A Lovász matrix for a compass model on a pentagon

Each site has a spin ½ with Pauli matrices X, Y, Z, and a string is a product of these. Enclose the lowest eigenvalue E₀ of
  (a) H = −Z₁Z₂ − Y₁Y₅ − X₂X₃ − 2Z₃Z₄ − X₄X₅
  (b) H = 2X₁X₂ + 2Z₁Z₅ + 4Y₂Y₃ + Z₃Z₄ + 2X₄X₅

Bounds are rounded outwards (lower ones down, upper ones up). Percentages come from the rounded numbers as printed.

(a) These terms anticommute:
  Z₁Z₂ with Y₁Y₅, X₂X₃
  Y₁Y₅ with X₄X₅
  X₂X₃ with Z₃Z₄
  Z₃Z₄ with X₄X₅
On any set of mutually anticommuting strings P, Σ⟨P⟩² ≤ 1, because the operator Σ⟨P⟩P has the mean Σ⟨P⟩² and squares to that same number. These inequalities can be added with weights. The weighted sets
  1 × {X₂X₃, Z₃Z₄}
  1 × {Z₃Z₄, X₄X₅}
  1 × {Z₁Z₂, Y₁Y₅}
add up to ⟨Z₁Z₂⟩² + ⟨Y₁Y₅⟩² + ⟨X₂X₃⟩² + 2⟨Z₃Z₄⟩² + ⟨X₄X₅⟩² ≤ 3. By Cauchy–Schwarz, with each squared coupling divided by its coefficient in that sum,
  ⟨H⟩² ≤ 3·(1 + 1 + 1 + 4/2 + 1) = 18,
so E₀ ≥ −3√2 ≥ −4.2427.

The strings Y₁Y₅, X₄X₅, Z₃Z₄, X₂X₃, Z₁Z₂ form an odd cycle in which only neighbours anticommute, so such sets need not be optimal. Write H = Σ hₖPₖ, in the order of H's terms. For a real symmetric N ⪰ 0, the operator Σ NₖₗPₖPₗ is a sum of squares, and the entries of anticommuting pairs drop out of it. With Nₖₗ = −5hₖhₗ for commuting pairs, take N =
  [9, 6, 0, −10, −5]
  [6, 9, −5, −10, 1]
  [0, −5, 6, 3, −5]
  [−10, −10, 3, 14, 3]
  [−5, 1, −5, 3, 7]
It is positive semidefinite, since
  xᵀNx = (1/6)(−5x₂ + 6x₃ + 3x₄ − 5x₅)² + (1/9)(9x₁ + 6x₂ − 10x₄ − 5x₅)² + (1/18)(3x₂ − x₄ + x₅)² + (1/3)(x₂ − 2x₄)².
All cross terms cancel in 5H² + Σ NₖₗPₖPₗ = 5·8 + 45. So H² ≤ 17 and E₀ ≥ −√17 ≥ −4.1232.

For an upper bound, take these blocks side by side (unnormalized, with Z = 1 on ↑):
  |↑↑⟩ + |↑↓⟩ + 3|↓↑⟩ − 3|↓↓⟩ on sites 1 and 5, with ⟨Z₁⟩ = ⟨X₅⟩ = −4/5, ⟨Y₁Y₅⟩ = 3/5
  |↑↑↑⟩ − |↑↑↓⟩ − |↑↓↑⟩ + |↑↓↓⟩ − 4|↓↑↑⟩ + |↓↑↓⟩ + |↓↓↑⟩ − 5|↓↓↓⟩ on sites 2, 3 and 4, with ⟨Z₂⟩ = −39/47, ⟨X₄⟩ = −22/47, ⟨X₂X₃⟩ = 22/47, ⟨Z₃Z₄⟩ = 39/47
A term's mean is the product of its parts' means in the blocks. This gives ⟨H⟩ = −(−4/5)·(−39/47) − 3/5 − 22/47 − 2·(39/47) − (−22/47)·(−4/5) = −177/47 ≤ −3.7659.

Hence −4.1232 ≤ E₀ ≤ −3.7659, a gap of 9.5% of the trial energy's depth below the spectrum's mean (at 0). Numerically (uncertified) E₀ ≈ −3.8253, so the lower bound has 83% of the slack.

(b) These terms anticommute:
  X₁X₂ with Z₁Z₅, Y₂Y₃
  Z₁Z₅ with X₄X₅
  Y₂Y₃ with Z₃Z₄
  Z₃Z₄ with X₄X₅
The weighted sets
  6 × {X₁X₂, Y₂Y₃}
  3 × {Y₂Y₃, Z₃Z₄}
  5 × {Z₁Z₅, X₄X₅}
add up to 6⟨X₁X₂⟩² + 5⟨Z₁Z₅⟩² + 9⟨Y₂Y₃⟩² + 3⟨Z₃Z₄⟩² + 5⟨X₄X₅⟩² ≤ 14. By Cauchy–Schwarz,
  ⟨H⟩² ≤ 14·(4/6 + 4/5 + 16/9 + 1/3 + 4/5) = 2758/45,
so E₀ ≥ −7.8288.

The strings Z₁Z₅, X₄X₅, Z₃Z₄, Y₂Y₃, X₁X₂ form an odd cycle in which only neighbours anticommute, so such sets need not be optimal. With Nₖₗ = −2hₖhₗ for commuting pairs, take N =
  [7, −3, 7, −4, −8]
  [−3, 14, −16, −4, 11]
  [7, −16, 21, 2, −16]
  [−4, −4, 2, 5, 1]
  [−8, 11, −16, 1, 14]
It is positive semidefinite, since
  xᵀNx = (1/5)(−4x₁ − 4x₂ + 2x₃ + 5x₄ + x₅)² + (1/95)(19x₁ − 31x₂ + 43x₃ − 36x₅)² + (1/57)(x₂ − 2x₃ + 3x₅)² + (1/6)(2x₂ − x₃)² + (1/2)x₃².
All cross terms cancel in 2H² + Σ NₖₗPₖPₗ = 2·29 + 61. So H² ≤ 119/2 and E₀ ≥ −√238/2 ≥ −7.7137.

For an upper bound, take these blocks side by side:
  2|↑↑↑⟩ + |↓↑↑⟩ + 5|↓↑↓⟩ − 6|↓↓↑⟩ + |↓↓↓⟩ on sites 1, 2 and 3, with ⟨Z₁⟩ = −59/67, ⟨Z₃⟩ = 15/67, ⟨X₁X₂⟩ = −24/67, ⟨Y₂Y₃⟩ = −62/67
  2|↑↓⟩ − 5|↓↑⟩ on sites 4 and 5, with ⟨Z₄⟩ = −21/29, ⟨Z₅⟩ = 21/29, ⟨X₄X₅⟩ = −20/29
This gives ⟨H⟩ = 2·(−24/67) + 2·(−59/67)·(21/29) + 4·(−62/67) + (15/67)·(−21/29) + 2·(−20/29) ≤ −7.2346.

Hence −7.7137 ≤ E₀ ≤ −7.2346, a gap of 6.6% of the trial energy's depth below the spectrum's mean (at 0). Numerically E₀ ≈ −7.3251, so the lower bound has 81% of the slack.